One electron on the bare nuclei of C₄H₇NO (SMILES O=CNC1CC1)

The 13 nuclei of C₄H₇NO are fixed by this idealized Z-matrix, in bohr and degrees:
O1
C2 O1 2.3
N3 C2 2.6 O1 126
C4 N3 2.7 C2 122 O1 0
C5 C4 2.85 N3 120 C2 −100
C6 C5 2.85 C4 60 N3 −110
H7 C2 2.1 O1 122 N3 180
H8 N3 1.9 C2 118 O1 180
H9 C4 2.05 N3 113 C2 40
H10 C5 2.05 C4 117 C6 −110
H11 C5 2.05 C4 118 C6 110
H12 C6 2.05 C4 118 C5 110
H13 C6 2.05 C4 119 C5 −105
One nonrelativistic electron in ℝ³ has H = −½Δ − Σ Zᵢ/rᵢ in atomic units. We enclose the deepest levels of this ion, C₄H₇NO⁴⁵⁺.

Bounds are rounded outwards (lower ones down, upper ones up). Percentages come from the printed numbers.

Near a nucleus Z, the other 12 attract by Φ + U₁ + U₂ + …, where the multipole Uₗ has the angular mean square (Mₗrˡ)²/(2l+1), so M₁ is the field. Its 1s level should be near e = −Z²/2 − Φ. Distances are shown rounded, but all sums use them unrounded.
O1: Φ = 6/2.3 + 7/4.37 + 6/5.40 + 6/7.08 + 6/8.22 + 1/3.85 + 1/5.999 + 1/5.10 + 1/7.78 + 1/7.45 + 1/9.53 + 1/9.26 ≈ 7.998, so e ≈ −39.998. The fields, 1.1 from C2, 0.37 from N3, 0.21 from C4, 0.12 from C5 and 8 more, combine to M₁ = 1.87; M₂ = 0.565 and M₃ = 0.220.
C2: Φ = 8/2.3 + 7/2.6 + 6/4.64 + 6/6.57 + 6/7.22 + 1/2.1 + 1/3.87 + 1/5.08 + 1/7.83 + 1/6.73 + 1/8.77 + 1/7.81 ≈ 10.659, so e ≈ −28.659. The fields, 1.5 from O1, 1.0 from N3, 0.28 from C4, 0.23 from H7 and 8 more, combine to M₁ = 1.44; M₂ = 0.777 and M₃ = 0.404.
N3: Φ = 8/4.37 + 6/2.6 + 6/2.7 + 6/4.81 + 6/4.82 + 1/3.91 + 1/1.9 + 1/3.98 + 1/6.46 + 1/5.19 + 1/6.48 + 1/5.24 ≈ 10.581, so e ≈ −35.081. The fields, 0.89 from C2, 0.82 from C4, 0.42 from O1, 0.28 from H8 and 8 more, combine to M₁ = 1.06; M₂ = 0.553 and M₃ = 0.268.
C4: Φ = 8/5.40 + 6/4.64 + 7/2.7 + 2×6/2.85 + 1/6.42 + 1/4.004 + 1/2.05 + 1/4.20 + 2×1/4.22 + 1/4.24 ≈ 11.420, so e ≈ −29.420. The fields, 0.96 from N3, 0.74 from C5, 0.74 from C6, 0.28 from C2 and 8 more, combine to M₁ = 0.920; M₂ = 0.494 and M₃ = 0.261.
C5: Φ = 8/7.08 + 6/6.57 + 7/4.81 + 2×6/2.85 + 1/8.27 + 1/5.76 + 1/4.14 + 2×1/2.05 + 1/4.26 + 1/4.18 ≈ 9.696, so e ≈ −27.696. The fields, 0.74 from C4, 0.74 from C6, 0.30 from N3, 0.24 from H10 and 8 more, combine to M₁ = 1.56; M₂ = 0.332 and M₃ = 0.194.
C6: Φ = 8/8.22 + 6/7.22 + 7/4.82 + 2×6/2.85 + 1/8.71 + 1/5.17 + 1/4.24 + 1/4.25 + 1/4.26 + 2×1/2.05 ≈ 9.458, so e ≈ −27.458. The fields, 0.74 from C4, 0.74 from C5, 0.30 from N3, 0.24 from H12 and 8 more, combine to M₁ = 1.60; M₂ = 0.359 and M₃ = 0.194.

Cutting space into disjoint balls and their exterior, with Neumann conditions, lowers every level. For a nucleus alone in a ball of radius d, the slopes of hydrogen's regular s and p solutions at Zd give floors, in units of Z²: O (d = 1) has its first two levels above −0.501×64 and −0.159×64; N (d = 0.8) has its first two levels above −0.503×49 and −0.181×49; C (d = 0.9) has its first two levels above −0.504×36 and −0.183×36; H (d = 0.6) has no level under −2.557. In N3's ball the others attract by at most Σ Z/(distance − 0.8) ≈ 8/3.57 + 6/1.8 + 6/1.9 + 6/4.01 + 6/4.02 + 1/3.11 + 1/1.1 + 1/3.18 + 1/5.66 + 1/4.39 + 1/5.68 + 1/4.44, which rounds up to 14.1. The exterior's potential is harmonic, so it is lowest on some ball's surface. For each ball, here are that attraction, the floors under its first two levels, and the floor under the potential on its surface.
ball | others | first | second | surface
O1 | 11.3 | −43.4 | −21.5 | −19.3
C2 | 15.5 | −33.7 | −22.1 | −22.2
N3 | 14.1 | −38.8 | −23.0 | −22.9
C4 | 16.1 | −34.3 | −22.7 | −22.8
C5 | 13.3 | −31.5 | −19.9 | −20.0
C6 | 13.0 | −31.2 | −19.6 | −19.7
H8 (the worst H) | 14.2 | −16.8 | – | −15.9
So at most 6 levels lie under ρ = −23, set by N3's second level, and the ground energy is at least −43.4, against −1058 for the united atom.

With that count, Temple's lower bound lies about σ²/(−23 − e) under the energy of a trial function with variance σ². A plain 1s has σ² ≈ M₁²/Z² + 9M₂²/2Z⁴ + 45M₃²/Z⁶. The factor 1 + Σ Uₗ(1/(lZ²) + r/((l+1)Z)), over l ≤ L, cancels those multipoles and gains about 9M₁²/4Z⁴ + 15M₂²/2Z⁶ + 525M₃²/8Z⁸.
O1: σ² ≈ 1.87²/64 + 0.565²/910 + 0.220²/5825 ≈ 0.055, and with every remainder bounded it is at most 0.056, costing 0.056/17.0 = 0.0033. Polarizing gains 0.0019 + 9.1×10⁻⁶ + 1.9×10⁻⁷, and leaves σ² ≤ 0.00052, 4.3×10⁻⁵, 3.1×10⁻⁵ for L = 1, 2, 3.
C2: σ² ≈ 1.44²/36 + 0.777²/288 + 0.404²/1037 ≈ 0.060, and with every remainder bounded it is at most 0.061, costing 0.061/5.66 = 0.011. Polarizing gains 0.0036 + 9.7×10⁻⁵ + 6.4×10⁻⁶, and leaves σ² ≤ 0.0026, 0.00040, 0.00017 for L = 1, 2, 3.
N3: σ² ≈ 1.06²/49 + 0.553²/534 + 0.268²/2614 ≈ 0.024, and with every remainder bounded it is at most 0.024, costing 0.024/12.1 = 0.0020. Polarizing gains 0.0011 + 1.9×10⁻⁵ + 8.2×10⁻⁷, and leaves σ² ≤ 0.00064, 4.5×10⁻⁵, 1.2×10⁻⁵ for L = 1, 2, 3.
C4: σ² ≈ 0.920²/36 + 0.494²/288 + 0.261²/1037 ≈ 0.024, and with every remainder bounded it is at most 0.025, costing 0.025/6.42 = 0.0039. Polarizing gains 0.0015 + 3.9×10⁻⁵ + 2.7×10⁻⁶, and leaves σ² ≤ 0.00095, 0.00012, 2.8×10⁻⁵ for L = 1, 2, 3.
C5: σ² ≈ 1.56²/36 + 0.332²/288 + 0.194²/1037 ≈ 0.068, and with every remainder bounded it is at most 0.069, costing 0.069/4.70 = 0.015. Polarizing gains 0.0042 + 1.8×10⁻⁵ + 1.5×10⁻⁶, and leaves σ² ≤ 0.00089, 0.00022, 0.00017 for L = 1, 2, 3.
C6: σ² ≈ 1.60²/36 + 0.359²/288 + 0.194²/1037 ≈ 0.072, and with every remainder bounded it is at most 0.073, costing 0.073/4.46 = 0.016. Polarizing gains 0.0044 + 2.1×10⁻⁵ + 1.5×10⁻⁶, and leaves σ² ≤ 0.0011, 0.00024, 0.00019 for L = 1, 2, 3.

Lehmann's method treats the 6 functions together: if (H−λ)(H−ρ) is negative on the span of m of them, m levels lie between λ and ρ. Terms between sites are bounded by Cauchy–Schwarz. This and Ritz's upper bounds take 0.9 s of interval arithmetic. The table has each level's enclosure without polarization, its widths before rounding as L grows, and the best enclosure.
level | near | L=0 | widths at L=1, 2, 3 | best | width/Φ
1 | O1 | [−40.0010, −39.9976] | 3×10⁻⁵, 2×10⁻⁶, 2×10⁻⁶ | [−39.999592, −39.999590] | 3×10⁻⁵%
2 | N3 | [−35.0834, −35.0813] | 5×10⁻⁵, 4×10⁻⁶, 9×10⁻⁷ | [−35.0824821, −35.0824811] | 9×10⁻⁶%
3 | C4 | [−29.4241, −29.4202] | 0.0001, 2×10⁻⁵, 4×10⁻⁶ | [−29.421751, −29.421745] | 5×10⁻⁵%
4 | C2 | [−28.671, −28.659] | 0.0004, 7×10⁻⁵, 3×10⁻⁵ | [−28.66301, −28.66298] | 0.0003%
5 | C5 | [−27.711, −27.695] | 0.0002, 4×10⁻⁵, 3×10⁻⁵ | [−27.70002, −27.69998] | 0.0004%
6 | C6 | [−27.475, −27.457] | 0.0002, 5×10⁻⁵, 4×10⁻⁵ | [−27.46237, −27.46232] | 0.0005%

The C levels spread over at least 1.95, from C4 up to C6. To more digits C6's e is in [−27.4578140, −27.4578139], so level 6 lies between 0.00450 and 0.00456 below it. The balls' −43.4 was 8.5% too low.